Handy–Bessis bounds for a superconducting island with Josephson energy −5 cos φ + 3 cos 2φ + 5 cos 3φ

A superconducting island has H = 4n² + V in units of its charging energy e²/2C, with V = −5 cos φ + 3 cos 2φ + 5 cos 3φ. The phase φ has period 2π, and n = −i d/dφ counts Cooper pairs, with no cut-off. V has local minima of −9.01 at φ ≈ ±1.06; a local minimum of 3.00 at φ = π; a local maximum of 3.00 at φ = 0; local maxima of 7.09 at φ ≈ ±2.33. Bound the lowest level, E₀.

Bounds, including derived ones, are rounded outwards (lower ones down, upper ones up). Widths come from the printed numbers.

The lowest state has no node, so cₜ = ∫ψ cos tφ dφ are the moments of a positive measure. For a test function h, (H − E)h = R with
  R = −4h″ + (−5 cos φ + 3 cos 2φ + 5 cos 3φ − E)h.
At E = E₀, ∫Rψ dφ = 0. Taking h = cos tφ gives
  2.5cₜ₊₃ + 1.5cₜ₊₂ − 2.5cₜ₊₁ + [4t² − E]cₜ − 2.5cₜ₋₁ + 1.5cₜ₋₂ + 2.5cₜ₋₃ = 0
With c₀ = 1, in terms of E, c₁ and c₂,
  c₃ = 0.2E + c₁ − 0.6c₂
  c₄ = 1 − 0.12E − 2.8c₁ + 0.4Ec₁ + 0.36c₂
  c₅ = −1.2 + 0.272E + 2.68c₁ − 0.24Ec₁ − 7.216c₂ + 0.4Ec₂
  c₆ = (450 − 1977E + 50E² − 12130c₁ + 590Ec₁ + 8956c₂ − 300Ec₂)/625
  c₇ = (−85100 + 18256E − 300E² + 268765c₁ − 38020Ec₁ + 500E²c₁ − 81968c₂ + 2600Ec₂)/3125

Their Toeplitz matrix must be positive. Where that fails, some h has R > 0, which the integral above forbids at E₀. At E = −3.7,
  h = 6.2 + 3 cos φ − cos 2φ − cos 3φ
  h″ = −3 cos φ + 4 cos 2φ + 9 cos 3φ
  R = 11.44 − 4.9 cos φ + 1.4 cos 2φ − 1.7 cos 3φ + 8.5 cos 4φ − 4 cos 5φ − 2.5 cos 6φ
R is positive, with minimum 0.75 at φ ≈ ±0.976. As h > 0 too, the local energy E + R/h exceeds E, and E₀ > −3.7 (Barta).
At E = −2.42,
  h = 8218 + 5450 cos φ − 1502 cos 2φ − 1400 cos 3φ − 220 cos 4φ + 50 cos 5φ + 30 cos 6φ + cos 7φ
  h″ = −5450 cos φ + 6008 cos 2φ + 12600 cos 3φ + 3520 cos 4φ − 1250 cos 5φ − 1080 cos 6φ − 49 cos 7φ
  R = 509.56 − 576 cos φ + 282.16 cos 2φ − 68 cos 3φ + 182.1 cos 4φ − 257.5 cos 5φ + 435.1 cos 6φ − 351.58 cos 7φ + 167.5 cos 8φ + 76.5 cos 9φ + 2.5 cos 10φ
R is positive, with minimum 9.9 at φ ≈ ±2.61. Also h > 0, so E₀ > −2.42.
At E = −1.9,
  h = −170 − 120 cos φ + 32 cos 2φ + 30 cos 3φ + 5 cos 4φ − cos 5φ
  h″ = 120 cos φ − 128 cos 2φ − 270 cos 3φ − 80 cos 4φ + 25 cos 5φ
  R = 100 + 19.5 cos φ − 7.2 cos 2φ + 13 cos 3φ + 5 cos 4φ + 10.6 cos 5φ + 85 cos 6φ + 11 cos 7φ − 2.5 cos 8φ
R is positive, with minimum 7.9 at φ ≈ ±0.539. Here h < 0, so the local energy E + R/h is below E, and E₀ < −1.9.
At E = −2.37,
  h = −2980 − 2017 cos φ + 553 cos 2φ + 510 cos 3φ + 82 cos 4φ − 19 cos 5φ − 10 cos 6φ − cos 7φ
  h″ = 2017 cos φ − 2212 cos 2φ − 4590 cos 3φ − 1312 cos 4φ + 475 cos 5φ + 360 cos 6φ + 49 cos 7φ
  R = 84.4 − 3.79 cos φ + 19.11 cos 2φ + 2.2 cos 3φ − 15.66 cos 4φ + 20.97 cos 5φ − 15.7 cos 6φ + 3.13 cos 7φ − 60 cos 8φ − 26.5 cos 9φ − 2.5 cos 10φ
R is positive, with minimum 2.5 at φ ≈ ±0.759. Here h < 0, so the local energy E + R/h is below E, and E₀ < −2.37.
The table has the best bounds found as more moments are used, each with an exactly checked h. Diagonalization guides the search for E. The interval's width is relative to the first excitation energy, E₁ − E₀ ≈ 3.09.

moments up to | largest parity block | E₀ | width | seconds
harmonic 4 | 3 | [−8.1, 4.6] | 4.1 | 0.04
harmonic 6 | 4 | [−3.4, −0.5] | 0.94 | 0.04
harmonic 8 | 5 | [−2.75, −2.02] | 0.24 | 0.04
harmonic 10 | 6 | [−2.411, −2.373] | 0.012 | 0.03
harmonic 12 | 7 | [−2.39209, −2.39126] | 2.7×10⁻⁴ | 0.05
harmonic 14 | 8 | [−2.39173, −2.39162] | 3.6×10⁻⁵ | 0.05
harmonic 16 | 9 | [−2.3916774, −2.3916751] | 7.4×10⁻⁷ | 0.07
harmonic 20 | 11 | [−2.39167629, −2.39167628] | 3.2×10⁻⁹ | 0.1

Perturbation theory about the free island multiplies its lowest state by 1 + h₁ + h₂ + …, with
  h₁ = (180 cos φ − 27 cos 2φ − 20 cos 3φ)/144
  h₂ = (−345600 cos φ − 18000 cos 2φ − 54000 cos 3φ − 41355 cos 4φ + 5616 cos 5φ + 2000 cos 6φ)/829440
Its partial sums, of the terms as rounded, compare with the best bounds on E₀ as follows.

order | energy term | sum | (sum − nearer bound)/(E₁ − E₀)
0 and 1 | 0 | 0 | 0.77
2 | −1081/288 ≈ −3.753 | −3.753 | −0.44
3 | 325/384 ≈ 0.846 | −2.907 | −0.17
4 | ≈ 2.525 | −0.382 | 0.65
5 | ≈ −2.378 | −2.760 | −0.12
6 | ≈ −3.151 | −5.911 | −1.1

Let E* be the lowest level for V = −2.5 cos φ + 3 cos 2φ + 5 cos 3φ. With test functions h,
  R = −4h″ + (−2.5 cos φ + 3 cos 2φ + 5 cos 3φ − E)h
  2.5cₜ₊₃ + 1.5cₜ₊₂ − 1.25cₜ₊₁ + [4t² − E]cₜ − 1.25cₜ₋₁ + 1.5cₜ₋₂ + 2.5cₜ₋₃ = 0
  c₃ = 0.2E + 0.5c₁ − 0.6c₂
  c₄ = 0.5 − 0.12E − 2.5c₁ + 0.4Ec₁ − 0.14c₂
  c₅ = −0.9 + 0.172E + 1.25c₁ − 0.24Ec₁ − 6.616c₂ + 0.4Ec₂
At E = −1.32,
  h = 66240 + 29400 cos φ − 14360 cos 2φ − 10600 cos 3φ − 1000 cos 4φ + 500 cos 5φ + 200 cos 6φ + cos 7φ
  h″ = −29400 cos φ + 57440 cos 2φ + 95400 cos 3φ + 16000 cos 4φ − 12500 cos 5φ − 7200 cos 6φ − 49 cos 7φ
  R = 2646.8 − 1442 cos φ − 245.2 cos 2φ + 158 cos 3φ − 432.5 cos 4φ − 138.5 cos 5φ + 437.75 cos 6φ − 1802.68 cos 7φ + 1548.75 cos 8φ + 501.5 cos 9φ + 2.5 cos 10φ
R is positive, with minimum 210 at φ ≈ ±0.291. Also h > 0, so E* > −1.32.
At E = −1.26,
  h = −31676 − 14450 cos φ + 6940 cos 2φ + 5100 cos 3φ + 490 cos 4φ − 240 cos 5φ − 100 cos 6φ − cos 7φ
  h″ = 14450 cos φ − 27760 cos 2φ − 45900 cos 3φ − 7840 cos 4φ + 6000 cos 5φ + 3600 cos 6φ + 49 cos 7φ
  R = 1310.74 − 942 cos φ + 453.9 cos 2φ + 73.5 cos 3φ + 34.9 cos 4φ + 208.6 cos 5φ − 739.75 cos 6φ + 792.74 cos 7φ − 748.75 cos 8φ − 251.5 cos 9φ − 2.5 cos 10φ
R is positive, with minimum 19 at φ ≈ ±0.751. Here h < 0, so the local energy E + R/h is below E, and E* < −1.26.
Moments up to harmonic 20 put E* in [−1.28891024, −1.28891023], and E* − E₀ in [1.10276604, 1.10276606].